Young-diagram inequalities for the SU(3) chain with pendant triangles

For each n ∈ ℤ, the sites aₙ, bₙ and cₙ have three states (colours), P swaps two sites, and

H = Σₙ [2 P(aₙ, aₙ₊₁) + P(aₙ, bₙ) + P(aₙ, cₙ) + P(bₙ, cₙ)].

Bound the ground-state energy per cell, e, in exact rationals.

Bounds are rounded outwards (lower ones down, upper ones up), but values after ≈ are rounded to the nearest. The gap and percentages come from the printed bounds, and the one after “at most” is rounded up.

Averaged over n, let x = ⟨P(aₙ, aₙ₊₁)⟩, y = ⟨P(aₙ, bₙ) + P(aₙ, cₙ)⟩/2 and z = ⟨P(bₙ, cₙ)⟩, so that e = 2x + 2y + z. A block here is two groups of sites, with one coupling inside each and one between them. The sum P(A) of all swaps in a group equals Σ(column − row) over the boxes of its Young diagram, which has at most three rows and is written by row lengths. The swaps across are P(A; B) = P(A ∪ B) − P(A) − P(B), and α⊗β → γ gives the diagrams of A, B and A ∪ B. A block's lowest level, averaged over its images under the lattice's symmetries, is a linear inequality on the means, and a linear program combines these.

Single bonds give x ≥ −1, y ≥ −1 and z ≥ −1, so e ≥ −2 − 2 − 1 = −5. Such blocks of three gain nothing in x, y and z alone.

Blocks of four sites:
- P(b₁, c₁, a₂; a₁) is least for [21]⊗[1] → [211], at −2 − 0 = −2, so x + 2y ≥ −2 (the last optimum had −3).
- P(a₁, b₂, a₃; a₂) is least for [21]⊗[1] → [211], at −2 − 0 = −2, so 2x + y ≥ −2 (was −3).
Then e = (2/3)(x + 2y) + (2/3)(2x + y) + z ≥ −4/3 − 4/3 − 1 = −11/3 ≈ −3.6667. An optimal point is x = −2/3, y = −2/3, z = −1.

Blocks of five sites:
- P(a₁, b₂, c₂, a₃; a₂) is least for [22]⊗[1] → [221], at −2 − 0 = −2, tied with [31]⊗[1] → [311], so x + y ≥ −1 (was −4/3).
Then e = 2(x + y) + z ≥ −2 − 1 = −3. An optimal point is x = 0, y = −1, z = −1. Such blocks of six gain nothing in x, y and z alone.

All two-group blocks of up to six among seven consecutive sites (ordered a₁, b₁, c₁, a₂, …), with 10 unknowns, stay at −3.

From above, take products of antisymmetrized blocks. A swap is −1 inside one, and between blocks its mean is the chance of equal colours. Periods of 1, 2, 3 and 4 cells were searched.
- Single sites, repeated every two cells: give colour 1 to a₁, b₂, colour 2 to b₁, a₂ and colour 3 to c₁, c₂. Then x = 0, y = 0 and z = 0, so e ≤ 0.
- Pairs, repeated every three cells: antisymmetrize b₁c₁ in colours {1, 2}, a₂a₃ in colours {1, 2}, b₂c₂ in colours {1, 3} and b₃c₃ in colours {1, 3}; give colour 3 to a₁. Then x = (2×0 − 1)/3 = −1/3, y = (2×0 + 4×1/4)/6 = 1/6 and z = −1, so e ≤ −4/3 ≈ −1.3333.
- Up to three sites, repeated every cell: antisymmetrize a₁b₁c₁ in a singlet. Then x = 1/3, y = −1 and z = −1, so e ≤ −7/3 ≈ −2.3333.

Numerically, weighted clusters of 9 sites certify e ≥ −3.00001 (0.3 s for the best cluster tried), and a matrix-product state of bond dimension 32 certifies e ≤ −2.949 (4 s). The gap between the rational bounds −3 and −7/3 is 0.667, about 14% of the best upper bound's depth below the infinite-temperature energy of 5/3. By the numerical bounds, the rational lower bound's own error is at most 8% of that gap.

The matrix-product state has x = −0.245, y = −0.730 and z = −1.000 (uncertified).

With coupling J on the y and z bonds, e = 2x + 2Jy + Jz. The inequalities above give:

J | optimal x, y, z | e ≥
0 to 1 | −1, 0, −1 | −2 − J
1 to 8 | 0, −1, −1 | −3J